Sturmian bounds for H₇⁶⁺ as a centred trigonal prism

Nucleus 1 (charge 1) is at (0,0,0); nuclei 2–4 (charge 1) are at height z = 3.6, 1.8 from the z axis, at azimuths 0°, 120° and 240°; nuclei 5–7 (charge 1) are at height z = −3.6, 1.8 from the z axis, at azimuths 0°, 120° and 240°. They are held fixed. An electron in ℝ³, at distances r₁, …, r₇ from them, has H = −½Δ − 1/r₁ − … − 1/r₇ in atomic units. We enclose its ground energy E.

Bounds are rounded outwards (lower ones down, upper ones up), and the ratios Mv/v up for E's lower bound and down for its upper one. Gaps and percentages of −E come from the printed bounds.

The point group D₃h makes the sites within {2–7} equivalent. The table gives the distances Rᵢⱼ, the potential of the other charges Zⱼ, and ⟨H⟩ (rounded up) in each nucleus's own 1s orbital. Distances, overlaps and matrices are shown rounded, but used unrounded.
site | to 1 | to 2 | to 3 | to 4 | to 5 | to 6 | to 7 | Σ Zⱼ/Rᵢⱼ | 1s energy
1 | 0 | 4.02 | 4.02 | 4.02 | 4.02 | 4.02 | 4.02 | 1.49 | −1.98
2 | 4.02 | 0 | 3.12 | 3.12 | 7.2 | 7.85 | 7.85 | 1.28 | −1.77
Site 1 gives E ≤ −1.98, and merging all 7 units of charge gives E ≥ −24.5.

In the inner product of −½Δ + k²/2, k/rᵢ = Σₙ Pᵢₙ/n, where Pᵢₙ projects on the n² Sturmians of shell n about site i (hydrogen orbitals, all with exponent k). So H ≥ −k²/2 exactly when K = Σ ZᵢPᵢₙ/n is at most k (Birman–Schwinger). Past shell N, replacing 1/n by 1/(N+1) raises K and gives a lower bound on E, while replacing it by 0 gives an upper bound. As Σₙ Pᵢₙ = 1, either leaves a finite matrix.

For N = 1, K ≤ 3.5 + ½Σ ZᵢPᵢ₁, and that sum's nonzero eigenvalues are those of Mᵢⱼ = S(Rᵢⱼ)Zⱼ, with the overlap S(R) = (1+kR)e^(−kR). For a positive v, the top one lies between the least and greatest (Mv)ᵢ/vᵢ (Collatz–Wielandt). At k = 4.1, S(3.12) = 3.9×10⁻⁵ and the rest are under 0.0005. With v = 1 the greatest ratio is 1.001. So K ≤ 3.5 + 1.001/2 ≤ 4.1, and E ≥ −8.405.
For the upper bound, K ≥ Σ ZᵢPᵢ₁. At k = 1.23, S(3.12) = 0.104, S(4.02) = 0.042, S(7.2) = 0.0014 and S(7.85) = 0.00069. Here are M, with its columns summed over equivalent sites, and a v:
M | 1 | 2–7 | v | Mv/v
1 | 1 | 0.253 | 1 | 1.252
2 | 0.042 | 1.212 | 1 | 1.253
So K reaches 1.252 ≥ 1.23, and E ≤ −0.75645.

More shells, with k tuned, give these bounds in interval arithmetic. Only functions invariant under D₃h are needed, as the ground state is positive.
N | functions | tail 7/(N+1) | lower | upper | gap/(−E) | time
1 | 2 | 7/2 | −8.01 | −0.77 | 354% | 10 ms
2 | 6 | 7/3 | −4.51 | −1.04 | 170% | 10 ms
3 | 14 | 7/4 | −3.15 | −1.35 | 88% | 10 ms
4 | 27 | 7/5 | −2.55 | −1.54 | 49% | 10 ms
6 | 72 | 1 | −2.17 | −1.89 | 14% | 20 ms
8 | 151 | 7/9 | −2.079 | −1.998 | 4.0% | 50 ms
12 | 447 | 7/13 | −2.056 | −2.037 | 0.93% | 0.2 s
16 | 990 | 7/17 | −2.0513 | −2.0435 | 0.38% | 1.1 s
20 | 1854 | 1/3 | −2.0499 | −2.0456 | 0.21% | 4.9 s
From N = 12 to 20 the gap falls like N^−2.9. The upper bound passes site 1's −1.98 by N = 8. An uncertified Ritz calculation in 301 Gaussians gives −2.0481.

A cut only misprices the weight beyond it. Here, uncertified, are the N = 20 trial state's weights ⟨Pᵢₙ⟩ in percent, the Gaussians' ⟨1/rᵢ⟩ = −∂E/∂Zᵢ, and the same derivative of the N = 2 lower bound.
site | n=1 | 2 | 3 | 4 | 5 | 6 | 7 | n>7 | ⟨1/rᵢ⟩ | at N=2
1 | 35.4 | 21.4 | 13.0 | 13.3 | 10.7 | 3.4 | 0.3 | 2.5 | 0.684 | 1.02
2 | 4.0 | 6.2 | 11.1 | 15.7 | 16.9 | 16.3 | 11.4 | 18.4 | 0.293 | 1.33
So ⟨−½Δ⟩ ≈ −2.048 + 0.684 + 6×0.293 ≈ 0.39. Cutting only some sites from 12 shells to 2 drops the lower bound from −2.056 to −4.501 for {2–7} (120% of −E) and −2.158 for {1} (5.0%).

Changing the charge of {2–7}, at N = 12:
charge | E
0.25 | [−0.8765, −0.8691]
0.5 | [−1.256, −1.244]
0.75 | [−1.642, −1.629]
1 | [−2.056, −2.037]
1.25 | [−2.562, −2.501]
1.5 | [−3.18, −3.02]
E is concave in it, with slope −6⟨1/r₂⟩. So the chords from 1 to 0.75 and 1.25 prove 0.26 ≤ ⟨1/r₂⟩ ≤ 0.350.